A one-particle bond with moving nuclei: masses 45, 30 and 1 and charges 0.9, 0.9 and −1

In the 3D continuum (ħ = 1), three particles with masses 45, 30 and 1 and charges 0.9, 0.9 and −1 have
H = p₁²/90 + p₂²/60 + p₃²/2 + 0.81/r₁₂ − 0.9/r₁₃ − 0.9/r₂₃.
E is the bottom of the spectrum at zero total momentum.

Final and intermediate bounds are rounded outwards (lower ones down, upper ones up) unless uncertified, with their coefficients and those of P rounded in the safe direction. Gaps come from the printed bounds.

1. Trial states. Any state's mean energy bounds E from above. With R = r₁₂, take ψ² = Rⁿ exp(−r₁₃ − r₂₃ − (b − 1)R). Integrating out particle 3 leaves R the weight (3 + 3R + R²)Rⁿ⁺²e^(−bR), and a factor 1/r₁₃ replaces the bracket by 3 + 3R. Below, the integrals are in units of n!/bⁿ⁺¹. By parts, ψ = e^(−F) has ⟨pᵢ²⟩ = ⟨∇ᵢ²F⟩/2. With ⟨1/r₂₃⟩ = ⟨1/r₁₃⟩, that gives ⟨p₃²⟩ = ⟨1/r₁₃⟩ and ⟨p₁²⟩ = ⟨p₂²⟩ = ⟨2/r₁₃ + 2(b − 1)/R − n/R²⟩/4. The kinetic energy is T = (37/72)⟨1/r₁₃⟩ + (2(b − 1)⟨1/R⟩ − n⟨1/R²⟩)/144, and the net attraction is V = 1.8⟨1/r₁₃⟩ − 0.81⟨1/R⟩. The best dilation gives −V²/(4T). A scan up to n = 24 suggests the last of these:
n = 0, b = 1.2: the norm is 6/1.2² + 18/1.2³ + 24/1.2⁴ ≈ 26.1574, and ⟨1/r₁₃⟩ ≈ (6/1.2² + 18/1.2³)/26.1574 ≈ 0.55752 and ⟨1/R⟩ ≈ (3/1.2 + 6/1.2² + 6/1.2³)/26.1574 ≈ 0.38761.
So T ≤ 0.28759, V ≥ 0.68957 and E ≤ −0.68957²/(4·0.28759) ≤ −0.4133.
n = 3, b = 2.4: the norm is 60/2.4² + 360/2.4³ + 840/2.4⁴ ≈ 61.7766, and ⟨1/r₁₃⟩ ≈ (60/2.4² + 360/2.4³)/61.7766 ≈ 0.59016, ⟨1/R⟩ ≈ (12/2.4 + 60/2.4² + 120/2.4³)/61.7766 ≈ 0.39007 and ⟨1/R²⟩ ≈ (3 + 12/2.4 + 20/2.4²)/61.7766 ≈ 0.18570.
So T ≤ 0.30700, V ≥ 0.74633 and E ≤ −0.74633²/(4·0.30700) ≤ −0.4535.
n = 10, b = 5.2: the norm is 396/5.2² + 5148/5.2³ + 24024/5.2⁴ ≈ 84.11470, and ⟨1/r₁₃⟩ ≈ (396/5.2² + 5148/5.2³)/84.11470 ≈ 0.609375, ⟨1/R⟩ ≈ (33/5.2 + 396/5.2² + 1716/5.2³)/84.11470 ≈ 0.394643 and ⟨1/R²⟩ ≈ (3 + 33/5.2 + 132/5.2²)/84.11470 ≈ 0.169148.
So T ≤ 0.32443, V ≥ 0.77721 and E ≤ −0.77721²/(4·0.32443) ≤ −0.4654.

2. Fixed nuclei, from below. Dropping p₁² and p₂² can only lower E (Brattsev and Epstein). With r₁ and r₂ for r₁₃ and r₂₃, in units of length 10/9, E is at least 0.81 times the least value of ε + 0.9/R, where ε is the lowest level of h = −∇²/2 − 1/r₁ − 1/r₂ with centres R apart. Put ξ = (r₁ + r₂)/R, η = (r₂ − r₁)/R, x = η² and ψ = (ξ + c)^σ·e^(−pξ)P(x), with σ = 2R/(2p) − 1. Then hψ/ψ + 2p²/R² = (GP/P − f)/(2r₁r₂), where y = 1/(ξ + c),
f = σ[2pc + σ + 1 − 2(p(c² − 1) + cσ)y + (σ − 1)(c² − 1)y²] and GP = (1 − x)(p²P − 2P′ − 4xP″) + 4xP′.
By Barta's inequality, P > 0 and GP ≥ P·max f prove that h is at least −2p²/R². P comes from the power series, and a polynomial is nonnegative on [0, 1] if its coefficients' running sums are.
R = 1.2, p = 0.997: σ = 2.4/1.994 − 1 ≈ 0.20361, and c = 0.92 gives f ≤ 0.6186 − 0.0139y + 0.0250y² ≤ 0.6186 for 0 < y ≤ 1/1.92. P = 1 + 0.187x has GP − 0.6186P = 0.001409 + 0.198192483x − 0.185879683x² ≥ 0. So R²ε ≥ −1.988018.
R = 2.8, p = 1.93: σ = 5.6/3.86 − 1 ≈ 0.45078, and c = 0.9 gives f ≤ 2.220 − 0.035y + 0.048y² ≤ 2.22 for 0 < y ≤ 1/1.9. P = 1 + 0.752x + 0.159x² has GP − 2.22P = 0.0009 + 0.0107848x + 0.6181543x² − 0.5922591x³ ≥ 0. So R²ε ≥ −7.4498.
R = 6.5, p = 3.75: σ = 13/7.5 − 1 ≈ 0.73333, and c = 0.9 gives f ≤ 6.222 + 0.077y + 0.038y² ≤ 6.274 for 0 < y ≤ 1/1.9. P = 1 + 3.89x + 3.29x² + 1.22x³ + 0.26x⁴ has GP − 6.274P = 0.0085 + 0.094765x + 0.12104x² − 0.083655x³ + 3.58876x⁴ − 3.65625x⁵ ≥ 0. So R²ε ≥ −28.125.

3. Between those distances. R²ε is concave, since in units of R the operator R²h is linear in R. So it lies above its chords, and for U = ε + 0.9/R:
R ≤ 0.68: the united atom gives R²ε ≥ −2R², and U ≥ −0.677.
0.68 to 1.2: R²ε ≥ 0.465 − 2.045R, so U ≥ 0.465/R² − 1.145/R ≥ −0.705, with the minimum at R ≈ 0.812.
1.2 to 2.8: R²ε ≥ 2.108 − 3.414R, so U ≥ 2.108/R² − 2.514/R ≥ −0.750, with the minimum at R ≈ 1.68.
2.8 to 6.5: R²ε ≥ 8.196 − 5.588R, so U ≥ 8.196/R² − 4.688/R ≥ −0.671, with the minimum at R ≈ 3.50.
R ≥ 6.5: ε rises with R (Lieb and Simon), so U ≥ −28.125/6.5² ≥ −0.666.
So E ≥ −0.81·0.750 = −0.6075.

Result: −0.6075 ≤ E ≤ −0.4654. The gap is 30.5% of the trial state's total binding, 0.4654. The continuum starts with the atom of particles 1 and 3, at −(45/46)·0.9²/2 = −729/1840. So the system is bound by at least 0.0692, against 0.0171 from n = 0. The exact fixed-nucleus curve, which guided each R and p, would give −0.531 as the lower bound (uncertified).

Second case. Three particles with masses 45, 30 and 1 and charges 1, 1 and −1 have
H = p₁²/90 + p₂²/60 + p₃²/2 + 1/r₁₂ − 1/r₁₃ − 1/r₂₃.

1. Trial states. The kinetic energy is T = (37/72)⟨1/r₁₃⟩ + (2(b − 1)⟨1/R⟩ − n⟨1/R²⟩)/144, and the net attraction is V = 2⟨1/r₁₃⟩ − ⟨1/R⟩. The best dilation gives −V²/(4T). A scan up to n = 24 suggests the last of these:
n = 0, b = 1.1: the norm is 6/1.1² + 18/1.1³ + 24/1.1⁴ ≈ 34.87467, and ⟨1/r₁₃⟩ ≈ (6/1.1² + 18/1.1³)/34.87467 ≈ 0.529965 and ⟨1/R⟩ ≈ (3/1.1 + 6/1.1² + 6/1.1³)/34.87467 ≈ 0.349647.
So T ≤ 0.27283, V ≥ 0.71028 and E ≤ −0.71028²/(4·0.27283) ≤ −0.4622.
n = 3, b = 2.3: the norm is 60/2.3² + 360/2.3³ + 840/2.3⁴ ≈ 70.9474, and ⟨1/r₁₃⟩ ≈ (60/2.3² + 360/2.3³)/70.9474 ≈ 0.57691, ⟨1/R⟩ ≈ (12/2.3 + 60/2.3² + 120/2.3³)/70.9474 ≈ 0.37242 and ⟨1/R²⟩ ≈ (3 + 12/2.3 + 20/2.3²)/70.9474 ≈ 0.16911.
So T ≤ 0.29967, V ≥ 0.78140 and E ≤ −0.78140²/(4·0.29967) ≤ −0.5093.
n = 11, b = 5.2: the norm is 468/5.2² + 6552/5.2³ + 32760/5.2⁴ ≈ 108.71074, and ⟨1/r₁₃⟩ ≈ (468/5.2² + 6552/5.2³)/108.71074 ≈ 0.587847, ⟨1/R⟩ ≈ (36/5.2 + 468/5.2² + 2184/5.2³)/108.71074 ≈ 0.365772 and ⟨1/R²⟩ ≈ (3 + 36/5.2 + 156/5.2²)/108.71074 ≈ 0.144349.
So T ≤ 0.31240, V ≥ 0.80992 and E ≤ −0.80992²/(4·0.31240) ≤ −0.5249.

2. Fixed nuclei, from below. With r₁ and r₂ for r₁₃ and r₂₃, E is at least the least value of ε + 1/R, where ε is the lowest level of h = −∇²/2 − 1/r₁ − 1/r₂ with centres R apart.
R = 1.7, p = 1.31: σ = 3.4/2.62 − 1 ≈ 0.29771, and c = 0.9 gives f ≤ 1.089 − 0.011y + 0.040y² ≤ 1.095 for 0 < y ≤ 1/1.9. P = 1 + 0.3105x + 0.0283x² has GP − 1.095P = 0.0001 + 0.00015155x + 0.05072808x² − 0.04856563x³ ≥ 0. So R²ε ≥ −3.4322.
R = 3.3, p = 2.2: σ = 6.6/4.4 − 1 = 0.5, and c = 0.9 gives f ≤ 2.73 − 0.032y + 0.048y² ≤ 2.73 for 0 < y ≤ 1/1.9. P = 1 + 1.05x + 0.3x² has GP − 2.73P = 0.01 + 0.0755x + 1.551x² − 1.452x³ ≥ 0. So R²ε ≥ −9.68.
R = 9.2, p = 5.1: σ = 18.4/10.2 − 1 ≈ 0.80392, and c = 0.925 gives f ≤ 9.036 − 0.011y + 0.023y² ≤ 9.037 for 0 < y ≤ 1/1.925. P = 1 + 8.48x + 14x² + 9.92x³ + 3.94x⁴ + 1.03x⁵ has GP − 9.037P = 0.013 + 0.80104x − 0.5428x² + 0.23216x³ − 0.16558x⁴ + 28.30279x⁵ − 26.7903x⁶ ≥ 0. So R²ε ≥ −52.02.

3. Between those distances. R²ε is concave, since in units of R the operator R²h is linear in R. So it lies above its chords, and for U = ε + 1/R:
R ≤ 0.73: the united atom gives R²ε ≥ −2R², and U ≥ −0.631.
0.73 to 1.7: R²ε ≥ 0.715 − 2.440R, so U ≥ 0.715/R² − 1.44/R ≥ −0.726, with the minimum at R ≈ 0.993.
1.7 to 3.3: R²ε ≥ 3.206 − 3.905R, so U ≥ 3.206/R² − 2.905/R ≥ −0.659, with the minimum at R ≈ 2.21.
3.3 to 9.2: R²ε ≥ 14.004 − 7.177R, so U ≥ 14.004/R² − 6.177/R ≥ −0.682, with the minimum at R ≈ 4.53.
R ≥ 9.2: ε rises with R (Lieb and Simon), so U ≥ −52.02/9.2² ≥ −0.615.
So E ≥ −0.726.

Result: −0.726 ≤ E ≤ −0.5249. The gap is 38.3% of the trial state's total binding, 0.5249. The continuum starts with the atom of particles 1 and 3, at −(45/46)·1²/2 = −45/92. So the system is bound by at least 0.0357, which the state with n = 0 fails to prove. The exact fixed-nucleus curve would give −0.603 as the lower bound (uncertified).